Choosing moments to bound the energy of an acyclic C₁₁H₁₃ cation in the Hubbard model

The neutral parent is C₁₁H₁₃, with the SMILES [CH2]C(=C)C(C=C)=CC(=C)C=C. Its 11 carbons, numbered in that order, have one π orbital each, and the 10 bonds are 1–2–3, 4–5–6, 7–8–9, 10–11, 2–4, 4–7 and 8–10. The Hamiltonian is H = −t Σ hᵢⱼ + U Σ nᵢ↑nᵢ↓, where hᵢⱼ = Σσ (c†ᵢσ cⱼσ + h.c.) hops along a bond. Here t = 1 and U = 6, so energies are in units of t.

E₀ is the lowest energy of this finite lattice model with 10 π electrons. Which of 11 families of constraints raise a lower bound on it most?

Bounds are rounded outwards (lower ones down, upper ones up), and in the table of candidates, shares between 1.5% and 2% are rounded down. Unless stated otherwise, gaps and percentages come from the printed numbers.

The Hückel levels are ±2.169, ±1.748, ±1.200, ±0.806, ±0.386 and 0, so 10 free electrons close a shell below a gap of 0.386, at a total of −12.62. With the interaction, the best determinant found, which breaks spin symmetry with |n↑ − n↓| up to 0.94, gives E₀ ≤ −4.182, and a Lanczos vector of spin 1 over 213,444 determinants gives E₀ ≤ −5.604. Their difference, 1.422, serves as the correlation energy.

A ground state makes the matrix ⟨A†B⟩ positive semidefinite for A, B in any list of operators, and has ⟨A†(Σnᵢ − 10)⟩ = 0, so the least ⟨H⟩ under these conditions is a lower bound. The first list has 1, cᵢσ, nᵢ, nᵢ↑nᵢ↓, cᵢ↑cᵢ↓, the spins Sᵢ and their adjoints. Averaging over spin rotations and the symmetry (1↔3) leaves 341 unknown moments, and the bound is −12.618, which up to rounding is no better than dropping the interaction. No state has the optimal moments found. They make atom 10 empty, single and double with probabilities p₀ = 0.000, p₁ = 1.000 and p₂ = 0.000, for which Cauchy–Schwarz limits √(⟨h₈,₁₀⟩² + ⟨h₁₀,₁₁⟩²) to √(8p₁)(√p₀ + √p₂) = 0.00, yet they have √(0.803² + 1.825²) = 1.99.

At atom 2 the equations of motion are
  [c₂↑, H] = −c₁↑ − c₃↑ − c₄↑ + 6n₂↓c₂↑,
  [n₂↓c₂↑, H] = 6n₂↓c₂↑ − (n₂↓c₁↑ − S⁻₂c₁↓ + c†₁↓c₂↑c₂↓) − (n₂↓c₃↑ − S⁻₂c₃↓ + c†₃↓c₂↑c₂↓) − (n₂↓c₄↑ − S⁻₂c₄↓ + c†₄↓c₂↑c₂↓).
They suggest some of these 11 candidates, each taken together with adjoints, spin-rotated images and i ↔ j:
- Hubbard operators: nᵢ↓cᵢ↑ on the 11 atoms
- bond hops: c†ᵢσ cⱼσ′ on the 10 bonds
- bond pairs: cᵢσ cⱼσ′ on the 10 bonds
- spin-dressed electrons: Sᶻᵢcⱼ↑ + S⁻ᵢcⱼ↓ on the 10 bonds
- charge-dressed electrons: nᵢcⱼ↑ on the 10 bonds
- pair-dressed holes: c†ⱼ↓cᵢ↑cᵢ↓ on the 10 bonds
- assisted hops: Σσ (nᵢ,−σ − ½)c†ᵢσ cⱼσ on the 10 bonds
- spin-dressed Hubbard operators: Sᶻᵢ(nⱼ↓ − ½)cⱼ↑ + S⁻ᵢ(nⱼ↑ − ½)cⱼ↓ on the 10 bonds
- distant charge dressings: nᵢcₖ↑ on the 12 pairs i, k two bonds apart
- distant pair dressings: c†ₖ↓cᵢ↑cᵢ↓ on the 12 pairs i, k two bonds apart
- three-site density matrices: ρ ⪰ 0 on the 12 connected triples

Each round tries every candidate left. The table gives the share of the remaining gap that it closes, and the best is kept. A row ends when its family is kept, and too large means over 3500 moments. Nothing tried in round 6 reaches 2%, so we stop there. Figures for sets whose bounds aren't printed use unrounded values.

candidate | round 1 | round 2 | round 3 | round 4 | round 5 | round 6
Hubbard operators | 79% | 46% | 45%
bond hops | 74% | 37% | 22% | <0.1% | <0.1% | 0%
bond pairs | 48% | 32% | 28% | 3% | 1% | 0%
spin-dressed electrons | 0% | 50%
charge-dressed electrons | 53% | 10% | 7% | 8% | 9% | too large
pair-dressed holes | 53% | 10% | 12% | 12% | 15%
assisted hops | 55% | 24% | 29% | 6% | 0.1% | 0%
spin-dressed Hubbard operators | 0% | 24% | 20% | 32%
distant charge dressings | 0.1% | <0.1% | 1% | 3% | 3% | too large
distant pair dressings | 1.6% | 0.1% | 1.9% | 4% | 7% | too large
three-site density matrices | 83%

round | added | moments | largest block | seconds for the kept set | E₀ ≥ | gap/correlation energy
1 | three-site density matrices | 1122 | 20 | 1.6 | −6.764 | 82%
2 | spin-dressed electrons | 1330 | 28 | 2.1 | −6.187 | 41%
3 | Hubbard operators | 1512 | 38 | 3.4 | −5.924 | 23%
4 | spin-dressed Hubbard operators | 2032 | 56 | 6.7 | −5.822 | 15%
5 | pair-dressed holes | 2760 | 74 | 15 | −5.790 | 13%

The spin-dressed electrons work together with the three-site density matrices: they raise the bound by under 0.001 in round 1, but by 0.577 in round 2. Once the three-site density matrices are in, the gain from Hubbard operators falls from 5.562 to 0.533. Leaving one family out of the final set multiplies its gap by 2.6 (three-site density matrices), 2.2 (spin-dressed electrons), 2.2 (Hubbard operators), 1.52 (spin-dressed Hubbard operators) and 1.17 (pair-dressed holes).

Here are some uncertified moments of the optima found, beside the symmetry-averaged trial state's.

moment | round 1 | round 2 | round 5 | trial state
⟨n₁⟩ | 0.909 | 0.912 | 0.942 | 0.960
⟨n₂⟩ | 0.926 | 0.903 | 0.886 | 0.904
⟨n₄⟩ | 0.904 | 0.859 | 0.816 | 0.782
⟨n₅⟩ | 0.906 | 0.912 | 0.921 | 0.913
⟨n₆⟩ | 0.922 | 0.938 | 0.951 | 0.942
⟨n₇⟩ | 0.871 | 0.864 | 0.844 | 0.830
⟨n₈⟩ | 0.915 | 0.899 | 0.864 | 0.858
⟨n₁↑n₁↓⟩ | 0.025 | 0.022 | 0.023 | 0.025
⟨n₂↑n₂↓⟩ | 0.083 | 0.066 | 0.063 | 0.065
⟨n₄↑n₄↓⟩ | 0.081 | 0.060 | 0.056 | 0.049
⟨n₅↑n₅↓⟩ | 0.056 | 0.052 | 0.053 | 0.051
⟨n₆↑n₆↓⟩ | 0.028 | 0.031 | 0.033 | 0.033
⟨n₇↑n₇↓⟩ | 0.055 | 0.045 | 0.044 | 0.043
⟨n₈↑n₈↓⟩ | 0.082 | 0.063 | 0.061 | 0.059
⟨h₁₂⟩ | 0.941 | 0.848 | 0.805 | 0.790
⟨h₂₄⟩ | 1.103 | 0.903 | 0.797 | 0.728
⟨h₄₅⟩ | 1.009 | 0.838 | 0.764 | 0.707
⟨h₄₇⟩ | 1.100 | 0.978 | 0.947 | 0.908
⟨h₅₆⟩ | 0.953 | 1.000 | 1.019 | 1.061
⟨h₇₈⟩ | 1.057 | 0.911 | 0.897 | 0.878
⟨h₈₉⟩ | 0.978 | 0.882 | 0.862 | 0.838
⟨S₁·S₂⟩ | −0.361 | −0.301 | −0.306 | −0.326
⟨S₂·S₄⟩ | −0.328 | −0.190 | −0.164 | −0.134
⟨S₄·S₅⟩ | −0.321 | −0.205 | −0.186 | −0.137
⟨S₄·S₇⟩ | −0.333 | −0.248 | −0.236 | −0.201
⟨S₅·S₆⟩ | −0.400 | −0.482 | −0.507 | −0.535
⟨S₇·S₈⟩ | −0.323 | −0.242 | −0.236 | −0.228

With the multipliers checked in interval arithmetic, the families kept give −5.790 ≤ E₀ ≤ −5.604. For other values of U, here is the bracket with the first list and Hubbard operators, and the share of it that one more family closes.

U | 1 | 2 | 4 | 8 | 16
E₀ ≤ | −10.488 | −8.837 | −6.801 | −4.863 | −3.581
E₀ ≥ | −10.753 | −9.553 | −7.990 | −6.456 | −5.345
bond hops | 14% | 10% | 10% | 6% | 3%
bond pairs | 0% | 0% | 0% | 0% | 0%
spin-dressed electrons | 65% | 51% | 52% | 53% | 56%
charge-dressed electrons | 26% | 17% | 18% | 24% | 40%
pair-dressed holes | 15% | 9% | 7% | 5% | 3%
assisted hops | 1% | 2% | 7% | 24% | 54%
spin-dressed Hubbard operators | 12% | 10% | 12% | 19% | 31%
distant charge dressings | 18% | 12% | 9% | 8% | 11%
distant pair dressings | 19% | 9% | 6% | 4% | 2%
three-site density matrices | 44% | 42% | 50% | 63% | 78%